Is the CCSD density matrix that of any state? Ethynylketene (C₄H₂O) with C3–C4 at 1.4 Å, (8e, 8o)

The model geometry is planar Cs, with these bond lengths in Å: C1–O 1.16; C1–C2 1.31; C2–C3 1.41; C3–C4 1.20; C2–H1 1.08; C4–H2 1.05. Angles: O–C1–C2 180°, C2–C3–C4 180°, C3–C4–H2 180°, C3–C2–C1 123°, H1–C2–C1 119°. From there C3–C4 is set to 1.4 Å, the pieces moving rigidly. H is the Coulomb Hamiltonian of 8 electrons in the 8 natural orbitals of a ¹A′ CASSCF/6-31G solution, with 13 inner orbitals (11 a′, 2 a″) kept full. This finite model is defined by its integrals in double precision, and its lower bounds say nothing about the continuum.

Orbitals (Cs labels; main atomic weights):
1 (a′): σ(C4–H2); H2 1s 41%, C4 2s 32%
2 (a′): σ(C3–C4); C4 2p 28%, C3 2p 28%, C3 2s 22%
3 (a″): π(C3–C4); C4 2p 53%, C3 2p 44%
4 (a′): in-plane π(C3–C4); C3 2p 50%, C4 2p 49%
5 (a′): in-plane π*(C3–C4); C4 2p 51%, C3 2p 47%
6 (a″): π*(C3–C4); C3 2p 48%, C4 2p 46%
7 (a′): σ*(C3–C4, C4–H2); C4 2s 42%, C3 2s 27%
8 (a′): σ*(C3–C4, C4–H2); H2 1s 45%, C4 2p 38%

The determinant Φ with occupations |22220000⟩ lies at −227.2230 hartree. E is H's lowest singlet eigenvalue, in millihartree (mEh) from there, and −E will be called the correlation energy. Which positivity conditions do the CCSD moments break, and does that take the CCSD energy below E?

Energy bounds are rounded outwards (lower ones down, upper ones up), and the Hartree–Fock, MP2, CCSD and CCSD(T) energies towards E. The bounds' gaps, and the percentages that follow, come from the printed numbers.

⟨H⟩ is linear in the one- and two-electron density matrices (the moments), so its minimum under conditions that every state obeys is a lower bound, here certified in interval arithmetic. The minimizing moments are called the optimum. With annihilators a, occupations n = a†a and their total N, ⟨B†B⟩ ≥ 0 for any linear combination B of monomials aa (D), a†a† (Q) or a†a (G). For aaa (T1) or a†aa (T2), the three-electron terms cancel in ⟨B†B + BB†⟩ ≥ 0. The moments are spin-invariant, and obey the sum rules ⟨X(N − 8)⟩ = ⟨XS_z⟩ = 0 for X = 1 or a†a.

Full CI (924 ¹A′ functions) gives a state Ψ with the leading weights |22220000⟩ 0.879, |22202000⟩ 0.027, |22111100⟩ 0.026, |22020200⟩ 0.024, |21211010⟩ 0.0088, |21120110⟩ 0.0084. Ψ proves E ≤ −161.526 and is numerically exact, so a lower bound's gap to that is its own slack. MP2, CCSD (iterated from the CISD amplitudes) and CCSD(T) are floating-point values for the same H, on the restricted Hartree–Fock solution that Φ relaxes to. Its HOMO–LUMO gap is 0.59 hartree. In mEh from Φ, it lies at −0.356, MP2 at −150.342, CCSD at −158.458 and CCSD(T) at −158.987.

The CCSD moments are symmetrized matrix elements between its left (Λ) and right states. They obey the sum rules and give its energy, but since the two states differ, squares need not be positive. Like the optima, they are uncertified. In this selection, n with no arrow counts both spins, and S is an orbital's spin.
rounded mean of | Ψ | CCSD | DQG+T1+T2 | DQG
n₁ | 1.979 | 1.979 | 1.978 | 1.972
n₂ | 1.969 | 1.970 | 1.968 | 1.963
n₃ | 1.901 | 1.906 | 1.897 | 1.887
n₄ | 1.894 | 1.900 | 1.891 | 1.879
n₅ | 0.105 | 0.099 | 0.108 | 0.120
n₆ | 0.099 | 0.093 | 0.102 | 0.113
n₇ | 0.037 | 0.036 | 0.038 | 0.044
n₈ | 0.016 | 0.016 | 0.016 | 0.023
a†₅↑a†₅↓a₄↓a₄↑ | −0.169 | −0.166 | −0.170 | −0.175
a†₆↑a†₆↓a₃↓a₃↑ | −0.161 | −0.158 | −0.162 | −0.164
a†₈↑a†₈↓a₁↓a₁↑ | −0.056 | −0.056 | −0.056 | −0.068
S₃·S₆ | −0.016 | −0.014 | −0.016 | −0.017
S₄·S₅ | −0.016 | −0.014 | −0.016 | −0.017

An eigenvalue is the least value of a condition's mean square over B with coefficients of norm 1. For the CCSD moments:
condition | eigenvalue | its operator B
D | −0.00076 | 0.70 a₆↓a₆↑ − 0.69 a₅↓a₅↑ − 0.11 a₄↓a₄↑ + 0.11 a₃↓a₃↑ + …
Q | −0.00075 | 0.72 a†₄↑a†₄↓ − 0.68 a†₃↑a†₃↓ + 0.12 a†₅↑a†₅↓ − 0.10 a†₆↑a†₆↓ + …
G | −0.00054 | 0.51 a†₃↑a₆↑ − 0.51 a†₃↓a₆↓ + 0.49 a†₄↑a₅↑ − 0.49 a†₄↓a₅↓ + …
T1 | above −10⁻⁵ | –
T2 | −0.00070 | 0.51 n₅↑a₄↑ + 0.37 n₅↓a₄↑ − 0.31 a†₆↑a₅↑a₃↑ − 0.24 a†₆↓a₅↓a₃↑ − 0.24 a†₄↓a₅↓a₅↑ + …

CCSD violates D, for example on orbitals 3 [π(C3–C4)], 6 [π*(C3–C4)] and 7 [σ*(C3–C4, C4–H2)]. Take B₁ = a₃↓a₃↑, B₂ = a₆↓a₆↑ and B₃ = a₇↓a₇↑.
rounded mean of | Ψ | CCSD
B₁†B₁ = n₃↑n₃↓ | 0.9306 | 0.9335
B₂†B₂ = n₆↑n₆↓ | 0.0295 | 0.0268
B₃†B₃ = n₇↑n₇↓ | 0.0058 | 0.0053
B₁†B₂ = a†₃↑a†₃↓a₆↓a₆↑ | −0.1606 | −0.1582
B₁†B₃ = a†₃↑a†₃↓a₇↓a₇↑ | −0.0271 | −0.0268
B₂†B₃ = a†₆↑a†₆↓a₇↓a₇↑ | 0.0061 | 0.0061
For B = B₁ + 6B₂ − 2B₃, the last column gives ⟨B†B⟩ = 0.9335 + 36×0.0268 + 4×0.0053 − 12×0.1582 + 4×0.0268 − 24×0.0061 = −0.0181, against 0.0506 in Ψ.

CCSD violates Q, for example on orbitals 3 [π(C3–C4)], 4 [in-plane π(C3–C4)], 5 [in-plane π*(C3–C4)] and 6 [π*(C3–C4)]. Take B₁ = a†₅↑a†₆↓, B₂ = a†₅↓a†₆↑ and B₃ = a†₃↑a†₄↓.
rounded mean of | Ψ | CCSD
B₁†B₁ = (1−n₅↑)(1−n₆↓) = 1 − n₅↑ − n₆↓ + n₅↑n₆↓ | 0.9137 | 0.9158
B₂†B₂ = (1−n₅↓)(1−n₆↑) = 1 − n₅↓ − n₆↑ + n₅↓n₆↑ | 0.9137 | 0.9158
B₃†B₃ = (1−n₃↑)(1−n₄↓) = 1 − n₃↑ − n₄↓ + n₃↑n₄↓ | 0.0157 | 0.0118
B₁†B₂ = a₆↓a₅↑a†₅↓a†₆↑ = a†₅↓a†₆↑a₆↓a₅↑ | −0.0096 | −0.0105
B₁†B₃ = a₆↓a₅↑a†₃↑a†₄↓ = a†₃↑a†₄↓a₆↓a₅↑ | 0.0518 | 0.0547
B₂†B₃ = a₆↑a₅↓a†₃↑a†₄↓ = a†₃↑a†₄↓a₆↑a₅↓ | −0.0962 | −0.0914
For B = B₁ − 2B₂ − 18B₃, the last column gives ⟨B†B⟩ = 0.9158 + 4×0.9158 + 324×0.0118 + 4×0.0105 − 36×0.0547 − 72×0.0914 = −0.1058, against 0.9025 in Ψ.

CCSD violates G, for example on orbitals 3 [π(C3–C4)], 4 [in-plane π(C3–C4)], 5 [in-plane π*(C3–C4)] and 6 [π*(C3–C4)]. Take B₁ = a†₆↑a₄↓, B₂ = a†₅↑a₃↓ and B₃ = a†₃↑a₅↓.
rounded mean of | Ψ | CCSD
B₁†B₁ = n₄↓(1−n₆↑) = n₄↓ − n₄↓n₆↑ | 0.9112 | 0.9128
B₂†B₂ = n₃↓(1−n₅↑) = n₃↓ − n₃↓n₅↑ | 0.9111 | 0.9126
B₃†B₃ = (1−n₃↑)n₅↓ = n₅↓ − n₃↑n₅↓ | 0.0134 | 0.0090
B₁†B₂ = a†₄↓a₆↑a†₅↑a₃↓ = −a†₄↓a†₅↑a₆↑a₃↓ | −0.0031 | −0.0032
B₁†B₃ = a†₄↓a₆↑a†₃↑a₅↓ = a†₃↑a†₄↓a₆↑a₅↓ | −0.0962 | −0.0914
B₂†B₃ = a†₃↓a₅↑a†₃↑a₅↓ = −a†₃↑a†₃↓a₅↓a₅↑ | 0.0172 | 0.0170
For B = 4B₁ − B₂ + 37B₃, the last column gives ⟨B†B⟩ = 16×0.9128 + 0.9126 + 1369×0.0090 + 8×0.0032 − 296×0.0914 − 74×0.0170 = −0.4484, against 4.1117 in Ψ.

The lower bounds L are:
conditions | L | gap over −E | seconds
DQ | −962.211 | 496% | 0.2
DQG | −180.352 | 12% | 0.2
DQG+T1 | −169.328 | 4.8% | 0.5
DQG+T1+T2 | −163.128 | 0.99% | 5.3
Each comes with an identity ⟨H⟩ − L = a sum of squares, which holds for any moments that obey the sum rules. Split by condition, the certificates found give, in mEh:
certificate | moments | D | Q | G | T1 | T2 | rounding | ⟨H⟩ − L
DQ | Ψ | 424.442 | 376.242 | – | – | – | 0.001 | 800.685
DQ | CCSD | 425.429 | 378.324 | – | – | – | 0.000 | 803.753
DQG | Ψ | 1.579 | 3.002 | 14.242 | – | – | 0.003 | 18.826
DQG | CCSD | 1.532 | 3.014 | 17.347 | – | – | 0.001 | 21.894
DQG+T1 | Ψ | 0.152 | 0.243 | 3.535 | 3.870 | – | 0.002 | 7.802
DQG+T1 | CCSD | 0.054 | −0.002 | 7.503 | 3.315 | – | 0.000 | 10.870
DQG+T1+T2 | Ψ | 0.007 | 0.015 | 0.656 | 0.000 | 0.923 | 0.001 | 1.602
DQG+T1+T2 | CCSD | 0.013 | 0.006 | 3.256 | 0.000 | 1.395 | 0.000 | 4.670

CCSD is at least 3.068 mEh above E (about 1.9% of −E), although no state has its moments. CCSD(T) is at least 2.539 mEh above E (about 1.6% of −E). MP2 is at least 11.184 mEh above E (about 6.9% of −E).